Envelope bounds from Coulomb and oscillator tangents

(a) A particle in three dimensions has H = −∇² + V with V = r/2 − 1/√r + 2 ln r (ħ²/2m = 1). E(n, ℓ) is the level with n radial nodes and angular momentum ℓ. Enclose E(0, 0), E(0, 8) and E(2, 1).
(b) As in (a), with V = 4r − 1/√r + 2 ln r.
(c) As in (a), with V = 8r − 1/√r + 2 ln r.

Bounds are rounded outwards (lower ones down, upper ones up). Percentage gaps come from the rounded numbers as printed.

(a) Here V′ = 1/2 + 2/r + 1/(2r^(3/2)), and
  (r²V′)′ = r + 2 + 1/(4√r) ≥ 0
  (V′/r)′ = −1/(2r²) − 4/r³ − 5/(4r^(7/2)) ≤ 0
So V is convex in −1/r and concave in r². It lies above each tangent A − Z/r, with levels A − Z²/(2n + 2ℓ + 2)², and below each tangent B + ω²r², with levels B + ω(4n + 2ℓ + 3).

E(0, 0). The best Coulomb contact solves r³V′ = 2, near r = 0.822. At r = 49/64, Z = r²V′ = 18529/8192 and A = V + rV′ = 983/448 + 2 ln(49/64), so E ≥ 983/448 + 2 ln(49/64) − (18529/16384)² > 0.38. For the oscillator r³V′ = 9/2 near 1.21. At r = 49/36, ω² = V′/(2r) = 14103/16807 and B = V − rV′/2 = 2 ln(49/36) − 1745/1008, so E ≤ 2 ln(49/36) − 1745/1008 + 3√(14103/16807) < 1.64.

E(0, 8). The best Coulomb contact solves r³V′ = 162, near r = 5.67. At r = 144/25, Z = r²V′ = 18318/625 and A = V + rV′ = 4531/600 + 2 ln(144/25), so E ≥ 4531/600 + 2 ln(144/25) − (3053/1875)² > 8.40. For the oscillator r³V′ = 361/2 near 5.91. At r = 144/25, ω² = V′/(2r) = 76325/995328 and B = V − rV′/2 = 2 ln(144/25) − 97/1200, so E ≤ 2 ln(144/25) − 97/1200 + 19√(76325/995328) < 8.69.

E(2, 1). The best Coulomb contact solves r³V′ = 32, near r = 2.92. At r = 25/9, Z = r²V′ = 830/81 and A = V + rV′ = 403/90 + 2 ln(25/9), so E ≥ 403/90 + 2 ln(25/9) − (415/324)² > 4.88. For the oscillator r³V′ = 169/2 near 4.37. At r = 4, ω² = V′/(2r) = 17/128 and B = V − rV′/2 = 2 ln 4 − 5/8, so E ≤ 2 ln 4 − 5/8 + 13√(17/128) < 6.89.

The bounds, and their gap as a share of the state's kinetic energy, are
level | lower | upper | numerical (uncertified) | kinetic energy (uncertified) | gap
E(0, 0) | 0.38 | 1.64 | 1.014 | 1.54 | 82%
E(0, 8) | 8.40 | 8.69 | 8.571 | 2.57 | 11%
E(2, 1) | 4.88 | 6.89 | 6.136 | 2.15 | 93%

(b) Here V′ = 4 + 2/r + 1/(2r^(3/2)), and
  (r²V′)′ = 8r + 2 + 1/(4√r) ≥ 0
  (V′/r)′ = −4/r² − 4/r³ − 5/(4r^(7/2)) ≤ 0
So V is convex in −1/r and concave in r².

E(0, 0). The best Coulomb contact solves r³V′ = 2, near r = 0.624. At r = 16/25, Z = r²V′ = 2074/625 and A = V + rV′ = 1299/200 + 2 ln(16/25), so E ≥ 1299/200 + 2 ln(16/25) − (1037/625)² > 2.84. For the oscillator r³V′ = 9/2 near 0.866. At r = 49/64, ω² = V′/(2r) = 80768/16807 and B = V − rV′/2 = 2 ln(49/64) − 201/224, so E ≤ 2 ln(49/64) − 201/224 + 3√(80768/16807) < 5.15.

E(0, 8). The best Coulomb contact solves r³V′ = 162, near r = 3.25. At r = 81/25, Z = r²V′ = 61713/1250 and A = V + rV′ = 12439/450 + 2 ln(81/25), so E ≥ 12439/450 + 2 ln(81/25) − (6857/2500)² > 22.47. For the oscillator r³V′ = 361/2 near 3.38. At r = 81/25, ω² = V′/(2r) = 171425/236196 and B = V − rV′/2 = 4307/900 + 2 ln(81/25), so E ≤ 4307/900 + 2 ln(81/25) + 19√(171425/236196) < 23.33.

E(2, 1). The best Coulomb contact solves r³V′ = 32, near r = 1.82. At r = 16/9, Z = r²V′ = 1366/81 and A = V + rV′ = 1141/72 + 2 ln(16/9), so E ≥ 1141/72 + 2 ln(16/9) − (683/324)² > 12.55. For the oscillator r³V′ = 169/2 near 2.58. At r = 25/9, ω² = V′/(2r) = 10863/12500 and B = V − rV′/2 = 137/36 + 2 ln(25/9), so E ≤ 137/36 + 2 ln(25/9) + 13√(10863/12500) < 17.97.

The bounds, and their gap as a share of the state's kinetic energy, are
level | lower | upper | numerical (uncertified) | kinetic energy (uncertified) | gap
E(0, 0) | 2.84 | 5.15 | 4.250 | 2.92 | 79%
E(0, 8) | 22.47 | 23.33 | 23.053 | 7.83 | 11%
E(2, 1) | 12.55 | 17.97 | 16.483 | 6.03 | 90%

(c) Here V′ = 8 + 2/r + 1/(2r^(3/2)), and
  (r²V′)′ = 16r + 2 + 1/(4√r) ≥ 0
  (V′/r)′ = −8/r² − 4/r³ − 5/(4r^(7/2)) ≤ 0
So V is convex in −1/r and concave in r².

E(0, 0). The best Coulomb contact solves r³V′ = 2, near r = 0.536. At r = 9/16, Z = r²V′ = 129/32 and A = V + rV′ = 31/3 + 2 ln(9/16), so E ≥ 31/3 + 2 ln(9/16) − (129/64)² > 5.11. For the oscillator r³V′ = 9/2 near 0.731. At r = 25/36, ω² = V′/(2r) = 26424/3125 and B = V − rV′/2 = 5/18 + 2 ln(25/36), so E ≤ 5/18 + 2 ln(25/36) + 3√(26424/3125) < 8.28.

E(0, 8). The best Coulomb contact solves r³V′ = 162, near r = 2.63. At r = 64/25, Z = r²V′ = 36468/625 and A = V + rV′ = 17059/400 + 2 ln(64/25), so E ≥ 17059/400 + 2 ln(64/25) − (2026/625)² > 34.01. For the oscillator r³V′ = 361/2 near 2.73. At r = 25/9, ω² = V′/(2r) = 19863/12500 and B = V − rV′/2 = 337/36 + 2 ln(25/9), so E ≤ 337/36 + 2 ln(25/9) + 19√(19863/12500) < 35.36.

E(2, 1). The best Coulomb contact solves r³V′ = 32, near r = 1.49. At r = 25/16, Z = r²V′ = 745/32 and A = V + rV′ = 133/5 + 2 ln(25/16), so E ≥ 133/5 + 2 ln(25/16) − (745/256)² > 19.02. For the oscillator r³V′ = 169/2 near 2.10. At r = 9/4, ω² = V′/(2r) = 488/243 and B = V − rV′/2 = 43/6 + 2 ln(9/4), so E ≤ 43/6 + 2 ln(9/4) + 13√(488/243) < 27.22.

The bounds, and their gap as a share of the state's kinetic energy, are
level | lower | upper | numerical (uncertified) | kinetic energy (uncertified) | gap
E(0, 0) | 5.11 | 8.28 | 7.201 | 4.07 | 78%
E(0, 8) | 34.01 | 35.36 | 34.976 | 12.0 | 11%
E(2, 1) | 19.02 | 27.22 | 25.153 | 9.10 | 90%